Ground state of 20 particles with the inverse-cube repulsion 1/r³ in a 2D Mexican-hat trap

20 identical classical particles move in 2 dimensions, each with the energy U = ρ⁴/4 − ρ²/2 at distance ρ from the centre. Each of the 190 pairs adds v = 1/r³, with r the straight-line distance. Enclose the lowest energy E₀ over all configurations.

Bounds are rounded outwards (lower ones down, upper ones up). Gaps come from the printed bounds, and shares of the gap are rounded so that they add up.

The tangent in r² at r = 2.17 gives v ≥ 0.24465 − 0.031175r² (rounded outwards). As Σ_pairs r² ≤ 20 Σρ², each particle is left with U − 0.6235ρ² ≥ −1.2623, and E₀ ≥ 21.2. A regular 20-gon at ρ = 2.06 has the distances 0.645, 1.273, 1.87, 2.422, 2.913, 3.333, 3.671, 3.918, 4.069, 4.12. Unrounded, they give v = 3.735, 0.4846, 0.1528, 0.07041, 0.04044, 0.02700, 0.02021, 0.01662, 0.01484, 0.01430, with U = 2.38024, so E₀ ≤ 139.0.

The best of 600 numerical descents (one mirror line), with its particles grouped by ρ, and with distances and energies from the unrounded positions:
particles | ρ | azimuths φ (°) | nearest r | ΣU | Σv within
1 | 3×10⁻⁵ | – | 1.117 | −6×10⁻¹⁰ | 0
7 | 1.12 | 26 77 128 180 232 283 334 | 0.95 to 0.97 | −1.64 | 9.59
12 | 1.97 to 2.07 | 0 30 59 90 120 150 180 210 240 270 301 330 | 0.95 to 1.05 | 25.79 | 12.94
Pairs between rows add 4.98 (1 with 2), 1.45 (1 with 3), 22.56 (2 with 3). The total, verified and rounded up, gives E₀ ≤ 75.67.

Let K(x, x′) = Σ_m K_m(ρ, ρ′) cos m(φ − φ′). If each K_m is a positive semidefinite form in a few functions of ρ, then Σ_ij K, with i = j included, is a sum of squares. Subtracting it and sharing the one-body terms among the pairs gives E₀ ≥ 190 min [v − 2K(x, x′) + W(x) + W(x′)] with W = [U − K(x, x)]/19. With functions adapted to the trial configuration above, a semidefinite program picks K at sampled positions, and the minimum is then bounded rigorously on small cells, and far out by the growth of U. Its dual, the relaxed optimum, is a pair distribution that no configuration need have. The table gives its (uncertified) particle count and mean ρ in zones cut midway between the rows above. Gaps are relative to 20a|v′(a)| = 67.6, with a = 0.961 the median nearest distance.
functions for m = 0, 1, … | relaxed optimum | lower bound | gap | seconds
3 2 1 1 1 | 0.58 at 0.22, 11.2 at 1.25, 8.22 at 1.88 | 50.2 | 38% | 4.1
4 3 2 2 1 1 1 | 1.47 at 0.35, 1.88 at 0.87, 16.65 at 1.74 | 62.8 | 19% | 4.8
6 4 4 3 3 2 2 1 1 1 | 0.9 at 0.25, 6.1 at 1.06, 13 at 1.97 | 73.52 | 3.2% | 6.1
7 6 5 5 4 4 4 3 3 2 2 2 1 1 1 | 1.01 at 0.02, 6.64 at 1.11, 12.35 at 2.01 | 75.32 | 0.52% | 9.0
10 8 8 7 7 6 6 5 5 4 4 4 3 3 2 2 2 2 1 1 1 | 1 at ≈0, 6.59 at 1.1, 12.41 at 2.01 | 75.38 | 0.43% | 31

A harmonic costs nothing on a thin ring where its own sum vanishes. On the trial's largest row, the unrounded angles give Σ_ij cos m(φ − φ′) = 3×10⁻⁸, 0.001, 2×10⁻⁵, 2×10⁻⁷, 0.07, 2×10⁻⁹, 0.12, 2×10⁻⁶, 4×10⁻⁵, 0.02, 3×10⁻⁶, 143.18, 7×10⁻⁶, 0.06 for m = 1 to 14. Of the best kernel's gap of 0.29 (with shares from unrounded values), 23% is the trial's Σ_ij K, led by m = 0 (11%), m = 5 (6%) and m = 7 (5%). Passing from sampled positions to whole cells loses 37%, and the rest is pairs above the minimum.

The number n of particles with ρ < 1.5625 is 8 in the trial and 7.59 in the best kernel's relaxed optimum. Once n is fixed, pairs with two, one or no particles there can have separate minima. For n = 8 a new kernel gives 28 × 0.423086 + 96 × 0.402188 + 66 × 0.379308 ≥ 75.49. One more kernel is made for n = 0 to 7 together and one for n = 9 to 20 together (113 s in all), and each n takes the best bound from any kernel, the earlier ones included:
n | E, at least
0 to 5 | 76.98
6 | 76.30
7 | 75.60
8 | 75.49
9 | 75.99
10 | 76.53
11 to 20 | 77.05
Bounds above 75.67 rule out all but n = 7 and 8 for a ground state. In all, 75.49 ≤ E₀ ≤ 75.67, a gap of 0.27% against the tangent's 81%.